Three-index conditions on a few orbitals: BCN, (4e, 6o)

The model geometry is linear, with these bond lengths in Å: B–C 1.58; C–N 1.16. H is the Coulomb Hamiltonian of 4 electrons in the 6 natural orbitals of a ¹A₁ CASSCF/cc-pVDZ solution, with 7 inner orbitals (7 a₁) kept full. This finite model is defined by its integrals in double precision, and its lower bounds say nothing about the continuum.

Orbitals (C2v labels; main atomic weights; outer means beyond the valence shells):
1 (b₁), 2 (b₂): π(C–N); N 2p 50%, C 2p 47%
3 (b₁), 4 (b₂): π*(C–N); N 2p 49%, C 2p 46%
5 (b₁), 6 (b₂): outer π

The determinant Φ with occupations |220000⟩ lies at −116.8813 hartree. E is H's lowest singlet eigenvalue, in millihartree (mEh) from there, and −E will be called the correlation energy. On which orbitals must T1 and T2′ be imposed to mend the DQG lower bound?

Energy bounds are rounded outwards (lower ones down, upper ones up). The gaps and percentages that follow come from the printed numbers.

⟨H⟩ is linear in the one- and two-electron density matrices (the moments), so its minimum under conditions that every state obeys is a lower bound, here certified in interval arithmetic. The minimizing moments are called the optimum. With annihilators a, occupations n = a†a and their total N, ⟨B†B⟩ ≥ 0 for any linear combination B of monomials aa (D), a†a† (Q) or a†a (G). For aaa (T1) or a†aa (T2), the three-electron terms cancel in ⟨B†B + BB†⟩ ≥ 0. T2′ is ⟨B†B + CC†⟩ ≥ 0, where C is of type a†aa and B adds single annihilators to it. The moments are spin-invariant, and obey the sum rules ⟨X(N − 4)⟩ = ⟨XS_z⟩ = 0 for X = 1 or a†a.

Full CI (57 ¹A₁ functions) gives a state Ψ with the leading weights |220000⟩ 0.929, |111100⟩ 0.025, |022000⟩ 0.019, |200200⟩ 0.019, |110011⟩ 0.0025, |002200⟩ 0.0020 and occupations 1.927, 1.927, 0.068, 0.068, 0.005, 0.005. Ψ proves E ≤ −95.613 and is numerically exact, so a lower bound's gap to that is its own slack. DQG gives E ≥ −99.18 in 0.2 s, a gap of 3.567 mEh, or 3.7% of the correlation energy.

Restricted to k orbitals, T1 and T2′ are matrices with one row for each operator, or k(2k² − k + 1) spin-adapted rows. The DQG optimum, with (uncertified) occupations 1.920, 1.920, 0.074, 0.074, 0.006, 0.006, violates them by over 10⁻⁵ on 0 of the 15 pairs, 12 of the 20 triples and 14 of the 15 quadruples of orbitals. An eigenvalue is the least value of a condition's mean square over B with coefficients of norm 1. Each line below adds the conditions on one of the most violated sets to DQG, or on all sets of a size at once, as separate matrices.
orbitals | rows | lowest eigenvalue | E ≥ | DQG gap closed
{1,3,4} | 48 | −0.0011 | −99.06 | 3.4%
{2,3,4} | 48 | −0.0011 | −99.06 | 3.4%
{1,2,3} | 48 | −0.00086 | −99.17 | 0.3%
{1,2,3,4} | 116 | −0.0029 | −97.68 | 42%
{1,3,4,5} | 116 | −0.0011 | −98.99 | 5.3%
{2,3,4,6} | 116 | −0.0011 | −98.99 | 5.3%
{1,3,4,6} | 116 | −0.0011 | −99.03 | 4.2%
all pairs | 210 | – | −99.18 | 0%
all triples | 960 | – | −98.98 | 5.6%
all quadruples | 1740 | – | −97.507 | 47%

Now grow the best of those quadruples, 1, 2 [π(C–N)] and 3, 4 [π*(C–N)], by adding each time the orbital that exposes the lowest eigenvalue. The DQG optimum violates T1 on the set. Take B₁ = a₃↑a₂↓a₂↑ and B₂ = a₄↓a₂↑a₁↑ (braces are anticommutators).
rounded mean of | Ψ | DQG
{B₁†, B₁} = n₂↑n₂↓n₃↑ + (1−n₂↑)(1−n₂↓)(1−n₃↑) = 1 − n₂↑ − n₂↓ − n₃↑ + n₂↑n₂↓ + n₂↑n₃↑ + n₂↓n₃↑ | 0.03948 | 0.04506
{B₂†, B₂} = n₁↑n₂↑n₄↓ + (1−n₁↑)(1−n₂↑)(1−n₄↓) | 0.00776 | 0.00751
{B₁†, B₂} = −[n₂↑ + (1−n₂↑)]a†₂↓a†₃↑a₄↓a₁↑ = −a†₂↓a†₃↑a₄↓a₁↑ | −0.01646 | −0.01854
In the last column the cross term's size exceeds the Cauchy–Schwarz limit √(0.04506×0.00751) = 0.01840. For B = 2B₁ + 5B₂, ⟨B†B + BB†⟩ = 4×0.04506 + 25×0.00751 − 20×0.01854 = −0.00281, against 0.02272 in Ψ.
The DQG optimum violates T2′ on the set. Take B₁ = a†₂↓a₂↑a₁↑ and B₂ = a†₃↓a₄↑a₂↑.
rounded mean of | Ψ | DQG
{B₁†, B₁} = n₁↑n₂↑(1−n₂↓) + (1−n₁↑)(1−n₂↑)n₂↓ = n₂↓ + n₁↑n₂↑ − n₁↑n₂↓ − n₂↑n₂↓ | 0.0082 | 0.0076
{B₂†, B₂} = n₂↑(1−n₃↓)n₄↑ + (1−n₂↑)n₃↓(1−n₄↑) | 0.0008 | 0.0001
{B₁†, B₂} = −[n₂↑ + (1−n₂↑)]a†₁↑a†₃↓a₄↑a₂↓ = −a†₁↑a†₃↓a₄↑a₂↓ | 0.0022 | 0.0025
In the last column the cross term's size exceeds the Cauchy–Schwarz limit √(0.0076×0.0001) = 0.0009. For B = B₁ − 3B₂, ⟨B†B + BB†⟩ = 0.0076 + 9×0.0001 − 6×0.0025 = −0.0065, against 0.0022 in Ψ. With 116 rows on {1,2,3,4} (0.3 s), E ≥ −97.68: 42% of the DQG gap is closed.

Adding orbital 5 or 6 would expose an eigenvalue of −0.0024 or −0.0024, so 5 [outer π] is next. The previous optimum violates T1 on the enlarged set. Take B₁ = a₅↓a₅↑a₃↑, B₂ = a₄↑a₂↓a₁↑ and B₃ = a₃↑a₁↓a₁↑, with {B₁†, B₂} = 0.
rounded mean of | Ψ | optimum
{B₁†, B₁} = n₃↑n₅↑n₅↓ + (1−n₃↑)(1−n₅↑)(1−n₅↓) = 1 − n₃↑ − n₅↑ − n₅↓ + n₃↑n₅↑ + n₃↑n₅↓ + n₅↑n₅↓ | 0.96213 | 0.96063
{B₂†, B₂} = n₁↑n₂↓n₄↑ + (1−n₁↑)(1−n₂↓)(1−n₄↑) | 0.01688 | 0.01823
{B₃†, B₃} = n₁↑n₁↓n₃↑ + (1−n₁↑)(1−n₁↓)(1−n₃↑) | 0.00195 | 0.00203
{B₁†, B₃} = [n₃↑ + (1−n₃↑)]a†₅↑a†₅↓a₁↓a₁↑ = a†₅↑a†₅↓a₁↓a₁↑ | −0.03299 | −0.03989
{B₂†, B₃} = [n₁↑ + (1−n₁↑)]a†₂↓a†₄↑a₃↑a₁↓ = a†₂↓a†₄↑a₃↑a₁↓ | 0.00335 | 0.00342
For B = B₁ − 4B₂ + 20B₃, the last column gives ⟨B†B + BB†⟩ = 0.96063 + 16×0.01823 + 400×0.00203 − 40×0.03989 − 160×0.00342 = −0.07849, against 0.15661 in Ψ.
The previous optimum violates T2′ on the enlarged set. Take B₁ = a†₃↓a₄↑a₁↑, B₂ = a†₂↓a₅↑a₁↑ and B₃ = a†₄↓a₃↑a₁↑.
rounded mean of | Ψ | optimum
{B₁†, B₁} = n₁↑(1−n₃↓)n₄↑ + (1−n₁↑)n₃↓(1−n₄↑) = n₃↓ − n₁↑n₃↓ + n₁↑n₄↑ − n₃↓n₄↑ | 0.03831 | 0.04133
{B₂†, B₂} = n₁↑(1−n₂↓)n₅↑ + (1−n₁↑)n₂↓(1−n₅↑) | 0.02305 | 0.02388
{B₃†, B₃} = n₁↑n₃↑(1−n₄↓) + (1−n₁↑)(1−n₃↑)n₄↓ | 0.00078 | 0.00072
{B₁†, B₂} = −[n₁↑ + (1−n₁↑)]a†₂↓a†₄↑a₅↑a₃↓ = −a†₂↓a†₄↑a₅↑a₃↓ | −0.00008 | −0.00025
{B₁†, B₃} = −[n₁↑ + (1−n₁↑)]a†₄↑a†₄↓a₃↓a₃↑ = −a†₄↑a†₄↓a₃↓a₃↑ | −0.00519 | −0.00529
{B₂†, B₃} = −[n₁↑ + (1−n₁↑)]a†₄↓a†₅↑a₃↑a₂↓ = −a†₄↓a†₅↑a₃↑a₂↓ | 0.00084 | 0.00238
For B = B₁ − B₂ + 7B₃, the last column gives ⟨B†B + BB†⟩ = 0.04133 + 0.02388 + 49×0.00072 + 2×0.00025 − 14×0.00529 − 14×0.00238 = −0.00639, against 0.01532 in Ψ. With 230 rows on {1,2,3,4,5} (0.3 s), E ≥ −97.196: 56% of the DQG gap is closed.

Orbital 6 [outer π] comes last. The previous optimum violates T1 on the enlarged set. Take B₁ = a₆↓a₆↑a₄↑, B₂ = a₆↑a₄↓a₂↑, B₃ = a₃↓a₂↑a₁↑ and B₄ = a₄↑a₂↓a₂↑, with {B₁†, B₃} = 0.
rounded mean of | Ψ | optimum
{B₁†, B₁} = n₄↑n₆↑n₆↓ + (1−n₄↑)(1−n₆↑)(1−n₆↓) = 1 − n₄↑ − n₆↑ − n₆↓ + n₄↑n₆↑ + n₄↑n₆↓ + n₆↑n₆↓ | 0.96213 | 0.96089
{B₂†, B₂} = n₂↑n₄↓n₆↑ + (1−n₂↑)(1−n₄↓)(1−n₆↑) | 0.01202 | 0.01210
{B₃†, B₃} = n₁↑n₂↑n₃↓ + (1−n₁↑)(1−n₂↑)(1−n₃↓) | 0.00776 | 0.00761
{B₄†, B₄} = n₂↑n₂↓n₄↑ + (1−n₂↑)(1−n₂↓)(1−n₄↑) | 0.00195 | 0.00203
{B₁†, B₂} = −[n₆↑ + (1−n₆↑)]a†₄↑a†₆↓a₄↓a₂↑ = −a†₄↑a†₆↓a₄↓a₂↑ | −0.00066 | −0.00130
{B₁†, B₄} = [n₄↑ + (1−n₄↑)]a†₆↑a†₆↓a₂↓a₂↑ = a†₆↑a†₆↓a₂↓a₂↑ | −0.03299 | −0.03798
{B₂†, B₃} = −[n₂↑ + (1−n₂↑)]a†₄↓a†₆↑a₃↓a₁↑ = −a†₄↓a†₆↑a₃↓a₁↑ | 0.00007 | 0.00005
{B₂†, B₄} = [n₂↑ + (1−n₂↑)]a†₄↓a†₆↑a₄↑a₂↓ = a†₄↓a†₆↑a₄↑a₂↓ | 0.00066 | 0.00130
{B₃†, B₄} = −[n₂↑ + (1−n₂↑)]a†₁↑a†₃↓a₄↑a₂↓ = −a†₁↑a†₃↓a₄↑a₂↓ | 0.00223 | 0.00208
For B = B₁ − 2B₂ − 6B₃ + 22B₄, the last column gives ⟨B†B + BB†⟩ = 0.96089 + 4×0.01210 + 36×0.00761 + 484×0.00203 + 4×0.00130 − 44×0.03798 + 24×0.00005 − 88×0.00130 − 264×0.00208 = −0.06247, against 0.13933 in Ψ.
The previous optimum violates T2′ on the enlarged set. Take B₁ = a†₅↓a₆↓a₁↑ and B₂ = a†₅↓a₅↑a₂↓.
rounded mean of | Ψ | optimum
{B₁†, B₁} = n₁↑(1−n₅↓)n₆↓ + (1−n₁↑)n₅↓(1−n₆↓) = n₅↓ − n₁↑n₅↓ + n₁↑n₆↓ − n₅↓n₆↓ | 0.00239 | 0.00265
{B₂†, B₂} = n₂↓n₅↑(1−n₅↓) + (1−n₂↓)(1−n₅↑)n₅↓ | 0.00119 | 0.00102
{B₁†, B₂} = [(1−n₅↓) + n₅↓]a†₁↑a†₆↓a₅↑a₂↓ = a†₁↑a†₆↓a₅↑a₂↓ | −0.00158 | −0.00173
In the last column the cross term's size exceeds the Cauchy–Schwarz limit √(0.00265×0.00102) = 0.00164. For B = 2B₁ + 3B₂, ⟨B†B + BB†⟩ = 4×0.00265 + 9×0.00102 − 12×0.00173 = −0.00098, against 0.00131 in Ψ. With 402 rows on {1,2,3,4,5,6} (0.8 s), E ≥ −96.261: 82% of the DQG gap is closed, and 0.648 mEh (0.68% of the correlation energy) is left.

Leaving one orbital out loses part of the full gain, from DQG to T1 and T2′ on all orbitals:
orbital | occupation in Ψ | E ≥ | share of the full gain lost
1 [π(C–N)] | 1.927 | −98.94 | 92%
2 [π(C–N)] | 1.927 | −98.94 | 92%
3 [π*(C–N)] | 0.068 | −98.82 | 88%
4 [π*(C–N)] | 0.068 | −98.82 | 88%
5 [outer π] | 0.005 | −97.196 | 32%
6 [outer π] | 0.005 | −97.196 | 32%

So 4 of the 6 orbitals, with 29% of the rows, bring 51% of what all 6 gain.